Two-mode Rabi model: can a converged truncation be trusted?

A doublet (σz = ±1, σ₊ = σ₋† = |↑⟩⟨↓|) couples to untruncated oscillators a and b. In units of a's quantum,
H = a†a + b†b + 6σz + 1.04(ab + a†b†)(σ₊ + σ₋).
Among the states that H connects to |0,2,↓⟩ (no quanta in a, two in b), the lowest level seems to settle when a few are kept. Is that plateau the sector's ground energy?

Bounds are rounded outwards (lower ones down, upper ones up).

abσ₊ annihilates |0,2,↓⟩, and a†b†σ₊ and a†b†σ₋ alternately generate |0,2,↓⟩, |1,3,↑⟩, |2,4,↓⟩, |3,5,↑⟩, |4,6,↓⟩, …. In this chain d(n) = ⟨n|H|n⟩ and β(n) = ⟨n−1|H|n⟩², counting sites from 0.
|2j,2j+2,↓⟩: d(2j) = 2j + (2j+2) − 6 = 4j − 4, β(2j) = 1.0816(2j+2)(2j).
|2j+1,2j+3,↑⟩: d(2j+1) = (2j+1) + (2j+3) + 6 = 4j + 10, β(2j+1) = 1.0816(2j+3)(2j+1).
Thus d = −4, 10, 0, 14, 4, 18, 8, 22, … and β = 0, 3.2448, 8.6528, 16.224, 25.9584, 37.856, 51.9168, 68.1408, ….

Cut after sites 1, 2, 3, 4, 6 and 8, the chain gives the upper bounds −4.22805, −4.26517, −4.27677, −4.28012, −4.28173 and −4.28196.

Further along, a flat wave of alternating sign has about this energy:
n | (d(n) + d(n+1))/2 | β(n+1) | β(n+2) | mean d minus both √β
2 | 7 | 16.224 | 25.9584 | −2.12
4 | 11 | 37.856 | 51.9168 | −2.36
10 | 23 | 154.6688 | 181.7088 | −2.92
20 | 43 | 522.4128 | 571.0848 | −3.75
40 | 83 | 1906.8608 | 1998.7968 | −5.38
100 | 203 | 11251.8848 | 11473.6128 | −10.2
200 | 403 | 44132.5248 | 44570.5728 | −18.2
400 | 803 | 174789.8048 | 175660.4928 | −34.2

Far out, d grows as 4j and √β as 2.08j. Put the amplitudes 1, −1, … on the 40 sites from n = 2j, which have 39 links between them. The energy is (Σd − 2Σ√β)/40:
j | Σd | Σ√β ≥ | energy ≤
10 | 3240 | 1662.42 | −2.1
50 | 9640 | 4907.59 | −4.3
100 | 17640 | 8963.66 | −7.1
200 | 33640 | 17075.71 | −12.7
1000 | 161640 | 81971.74 | −57.5
Its leading term is (4 − 78·2.08/40)j ≈ −0.0560j, which tends to −∞. So H has no lower bound in this sector, and −4.28196 is not a ground-state energy.

Longer cuts give −4.28201 after site 42, −5.18 after site 70 and −10 after site 140.